Moment hierarchy for the spin-1/2 Heisenberg model on the triangle-decorated lonsdaleite lattice, J = (1, 1, 1, 1)

Spins 1/2 sit on the infinite lonsdaleite lattice with an extra site joined to both ends of every bond. Its 3D cell has twelve sites (A1 to A4, B1 to B6, C1, C2), and A4(−1,0,0) is A4 shifted by (−1,0,0) cells. Each cell's 24 bonds form four symmetry classes:
class 1, J₁ = 1: A1–A4, A1–A4(−1,0,0), A1–A4(0,1,0), A2–A3, A2–A3(−1,0,0), A2–A3(0,1,0) (original bonds, making sheets)
class 2, J₂ = 1: A1–B1, A1–B2, A1–B5, A2–B3, A2–B4, A2–B6, A3–B3, A3–B4(0,−1,0), A3–B6(1,0,0), A4–B1(0,−1,0), A4–B2, A4–B5(1,0,0) (making sheets)
class 3, J₃ = 1: A1–A2, A3–A4(0,0,1) (original bonds, making dimers)
class 4, J₄ = 1: A1–C1, A2–C1, A3–C2, A4–C2(0,0,−1) (making three-site paths)
H = Σ J Sᵢ·Sⱼ counts each bond once, with ħ = 1. Bound the ground-state energy per site, e.

Bounds and proved ranges are rounded outwards (lower ends down, upper ends up), and a tiny safety margin can shift even round values. Gaps and percentages come from the printed numbers.

Let c₁, c₂, c₃, c₄ be the means of ⟨S·S⟩ over each class. Then e = 0.5 c₁ + c₂ + (1/6)c₃ + (1/3)c₄. Adding angular momenta shows c₁ + 2c₂ ≥ −3/4 on a triangle (A1, A4, B2) and c₃ + 2c₄ ≥ −3/4 on a triangle (A1, A2, C1). Multiplying by 0.5 and 1/6 and summing gives e ≥ −0.5000.

Any state bounds e from above. These repeat a unit along the given cell vectors, perhaps with commuting or disjoint gates on top, so that interval arithmetic can evaluate them on the infinite lattice.
optimized unit | repeated by | e ≤
twelve unentangled spins | (1,0,0) (0,1,0) (0,0,1) | −0.25 + 10⁻⁶
twelve spins with 24 commuting gates exp(−iθSᶻSᶻ), one a bond, in local axes | (1,0,0) (0,1,0) (0,0,1) | −0.3699
two 12-site clusters | (1,0,0) (0,1,0) (0,0,2) | −0.3702
one 12-site cluster joined by three 4-site gates | (1,0,0) (0,1,0) (0,0,1) | −0.3967

The matrix ⟨P†Q⟩ over any list of operators is positive semidefinite in every state. A ground state averaged over symmetries keeps its energy, so entries can be equated under translations and 24 point operations, and many vanish or coincide by spin symmetries and time reversal. Optimizing over the remaining entries, or moments, is a semidefinite program, whose dual certificate is verified in interval arithmetic. Lists are centred on A1, B1 and C1, with 1 included, and reach is the sum of an operator's sites' distances from the centre, in bonds. For example, with A1, A4, B1 as sites 0 to 2, the matrix's real part, summed over components, includes
P \ Q | S₀ | S₁ | S₂ | iS₀×S₁ | iS₀×S₂
S₀ | 3/4 | c₁ | c₂ | −c₁ | −c₂
S₁ | c₁ | 3/4 | ⟨S₁·S₂⟩ | c₁ | 0
S₂ | c₂ | ⟨S₁·S₂⟩ | 3/4 | 0 | c₂
iS₀×S₁ | −c₁ | c₁ | 0 | 3/8 − (1/2)c₁ | (1/2)⟨S₁·S₂⟩
iS₀×S₂ | −c₂ | 0 | c₂ | (1/2)⟨S₁·S₂⟩ | 3/8 − (1/2)c₂

rung | operators added (how many at each centre) | moments | e ≥ | relative gap to −0.3967 | uncertified c₁, c₂, c₃, c₄ | seconds
1 | Sᵢ to reach 1 (9+3+3) | 11 | −0.7501 | 89% | −0.37, −0.38, −0.37, −0.38 | <0.1
2 | Sᵢ to reach 2 (33+15+15) | 60 | −0.7501 | 89% | −0.37, −0.38, −0.37, −0.38 | <0.1
3 | Sᵢ·Sⱼ on bonds to reach 4 (48+21+21) | 190 | −0.5001 | 26% | −0.17, −0.29, −0.17, −0.29 | 0.1
4 | Sᵢ×Sⱼ on bonds to reach 4 (48+21+21) | 450 | −0.4670 | 18% | −0.06, −0.32, −0.06, −0.32 | 0.4
5 | rank-2 SᵢSⱼ on bonds to reach 4 (48+21+21) | 450 | −0.4670 | 18% | −0.06, −0.32, −0.06, −0.32 | 0.4
6 | products of spins two steps apart to reach 2 (144+36+36) | 1383 | −0.4422 | 11% | −0.07, −0.29, −0.07, −0.29 | 2
7 | three-spin products to reach 2 (112+4+4) | 1383 | −0.4250 | 7.1% | −0.06, −0.29, −0.06, −0.29 | 4
8 | products of spins two steps apart to reach 3 (216+72+72) | 2212 | −0.4226 | 6.5% | −0.05, −0.29, −0.05, −0.29 | 8
Rank 2 is the symmetric traceless part of the tensor product, and pairs two steps apart get all three products. Three-spin products live on connected triples, as Sᵢ(Sⱼ·Sₖ) and Sᵢ·(Sⱼ×Sₖ). The levels of a five-arm star require 3c₁ + c₃ + c₄ ≥ −1.75, but rungs 1 and 2 have −1.86 and −1.86. Rung 3 has −0.97.

Starting from rung 7's −0.4250, each group of operators is either dropped or extended by one shell, and the extensions' gains were used to choose rung 8:
operators | e ≥ if dropped | next reach (how many) | moments | e ≥ if extended
Sᵢ | −0.4270 | 3 (94+51+51) | 2147 | −0.4250
Sᵢ·Sⱼ on bonds | −0.4258 | 5 (120+57+57) | 2042 | −0.4248
Sᵢ×Sⱼ on bonds | −0.4266 | 5 (120+57+57) | 2686 | −0.4250
rank-2 SᵢSⱼ on bonds | −0.4250 | not run | – | –
products of spins two steps apart | −0.4295 | 3 (216+72+72) | 2212 | −0.4226
three-spin products | −0.4422 | 3 (208+52+52) | 1383 | −0.4246
Dropping three-spin products costs most, 0.0172 or 61% of that rung's gap. Of the extensions that were run, that of products of spins two steps apart gains most, 0.0024 or 8.5% of that rung's gap. Adding Sᵢ·Sⱼ on bonds gained 0.25 at first, but only 0.0008 of that is lost by dropping them now.

Rung 8 raises the −0.5000 worked out above to −0.4226, with a separate certificate that isn't printed. So −0.4226 ≤ e ≤ −0.3967, which is 0.1467 to 0.1726 below the unentangled state's −0.25. Minimizing and maximizing a mean under rung 7 and e ≤ −0.3967 bounds it too.
symmetry-averaged mean | rung 8, uncertified | best trial state | proved range
c₁ | −0.046 | 0.076 | −0.268 to 0.138
c₂ | −0.294 | −0.334 | −0.380 to −0.158
c₃ | −0.046 | 0.072 | not run
c₄ | −0.294 | −0.338 | −0.466 to −0.059
S·S on A1–B3 (2 steps) | −0.002 | not run | −0.240 to 0.233
S·S on A1–B1(0,−1,0) (2 steps) | −0.002 | not run | −0.182 to 0.180
S·S on A1–A2(0,0,−1) (3 steps) | 0.001 | not run | ≥ −0.440
S·S on A1–B3(0,0,−1) (3 steps) | −0.050 | not run | not run
S·S on A1–B4(1,0,0) (4 steps) | −0.025 | not run | not run

At other values of J₄, rung 7 and a state with commuting gates, its repeating unit and angles chosen afresh for each row, give these bounds, beside the rung's uncertified means:
J₄ | e ≥ | e ≤ | relative gap | c₁ | c₂ | c₃ | c₄ | S·S on A1–B3
0.25 | −0.3820 | −0.3258 | 17% | −0.05 | −0.30 | −0.31 | −0.07 | 0.16
0.5 | −0.3902 | −0.3318 | 18% | −0.06 | −0.30 | −0.26 | −0.13 | 0.14
0.75 | −0.4042 | −0.3448 | 17% | −0.06 | −0.30 | −0.17 | −0.21 | 0.09
1.25 | −0.4522 | −0.3984 | 14% | −0.06 | −0.28 | 0.05 | −0.36 | −0.06
1.5 | −0.4840 | −0.4283 | 13% | −0.06 | −0.27 | 0.12 | −0.40 | −0.10
2 | −0.5548 | −0.4916 | 13% | −0.06 | −0.26 | 0.18 | −0.44 | −0.14